Two strictly correlated electrons in a Gaussian dot with an exponential core

In the continuous plane, two electrons have a density ρ that is the sum of a part ∝ exp(−2r), holding 1.2, and a part ∝ exp(−r²/9), holding 0.8. Pairs at distance d repel with w = 1/d. V is the least mean repulsion of any plan, a joint distribution of the two positions with density ρ.

Bounds on the repulsion are rounded outwards (lower ones down, upper ones up). Gaps come from the printed numbers.

The distance is at most r₁ + r₂, with equality on opposite sides of the centre. Its mean is therefore at most ∫rρ ≈ 1.2·1 + 0.8·2.659 ≈ 3.327, and as w is falling and convex, V ≥ w(∫rρ) ≥ 0.300. Placing the second electron at −r₁ gives V ≤ ∫ρ/(4r) ≤ 0.719. Convexity also makes it best to match small radii with large ones, since swapping partners brings two distances closer together whenever one pair has both larger radii. With N(r) the mean number within r, the optimal plan has N(r₁) = t and N(r₂) = 2 − t, for t uniform in (0, 1). The two radii meet at r = 1.28.

To bound its energy, cut t into K equal slices. Since w is convex, a pair's mean repulsion in a slice is at least w at its mean distance (Jensen), and at most the chord of w there, drawn across all distances that the positions' ranges allow (w at the least, if they are unbounded). For K = 5, with the chords from unrounded radii:
t | inner radius | outer radius | mean distance | repulsion ≥ | ≤
0 to 0.2 | 0 to 0.352 | 3.58 to ∞ | 0.2213 + 4.574 | 0.2085 | 0.2793
0.2 to 0.4 | 0.352 to 0.563 | 2.67 to 3.58 | 0.4589 + 3.085 | 0.2821 | 0.2893
0.4 to 0.6 | 0.563 to 0.773 | 2.06 to 2.67 | 0.6667 + 2.344 | 0.3321 | 0.3383
0.6 to 0.8 | 0.773 to 1.00 | 1.61 to 2.06 | 0.8857 + 1.825 | 0.3689 | 0.3747
0.8 to 1 | 1.00 to 1.28 | 1.28 to 1.61 | 1.135403 + 1.437943 | 0.3885 | 0.3941

Averaging over the slices, with the last upper bound standing for V in gap/V:
K | V ≥ | V ≤ | gap/V | time
1 | 0.300 | 0.784 | 153% | <0.01 s
2 | 0.311 | 0.418 | 34% | <0.01 s
5 | 0.31602 | 0.33514 | 6.0% | 0.01 s
20 | 0.31717 | 0.31911 | 0.61% | 0.04 s
100 | 0.317302 | 0.317485 | 0.058% | 0.1 s
500 | 0.3173133 | 0.3173351 | 0.0069% | 0.6 s

The dual certificate is the Kantorovich potential u, with u′(r) = w′(r + f), where f is the partner's radius, and u(∞) = 0. Then u(r₁) + u(r₂) − w(d) is greatest on the plan, where it equals 0.646, so V = ∫ρu − 0.646. Uncertified values:
r | N(r) | f | w(r + f) | u(r) | u(f)
0.066 | 0.010 | 6.29 | 0.157 | 0.644 | 0.159
0.16 | 0.052 | 4.97 | 0.195 | 0.641 | 0.199
0.29 | 0.146 | 3.95 | 0.236 | 0.635 | 0.246
0.46 | 0.300 | 3.06 | 0.284 | 0.624 | 0.306
0.61 | 0.446 | 2.51 | 0.321 | 0.610 | 0.356
0.77 | 0.598 | 2.06 | 0.353 | 0.592 | 0.407
0.94 | 0.747 | 1.72 | 0.376 | 0.569 | 0.453
1.1 | 0.875 | 1.48 | 0.388 | 0.546 | 0.488
1.4 | 1.079 | 1.162 | 0.390 | 0.500 | 0.536
1.8 | 1.291 | 0.895 | 0.371 | 0.441 | 0.575
2.7 | 1.609 | 0.553 | 0.307 | 0.337 | 0.616
3.9 | 1.848 | 0.297 | 0.238 | 0.249 | 0.635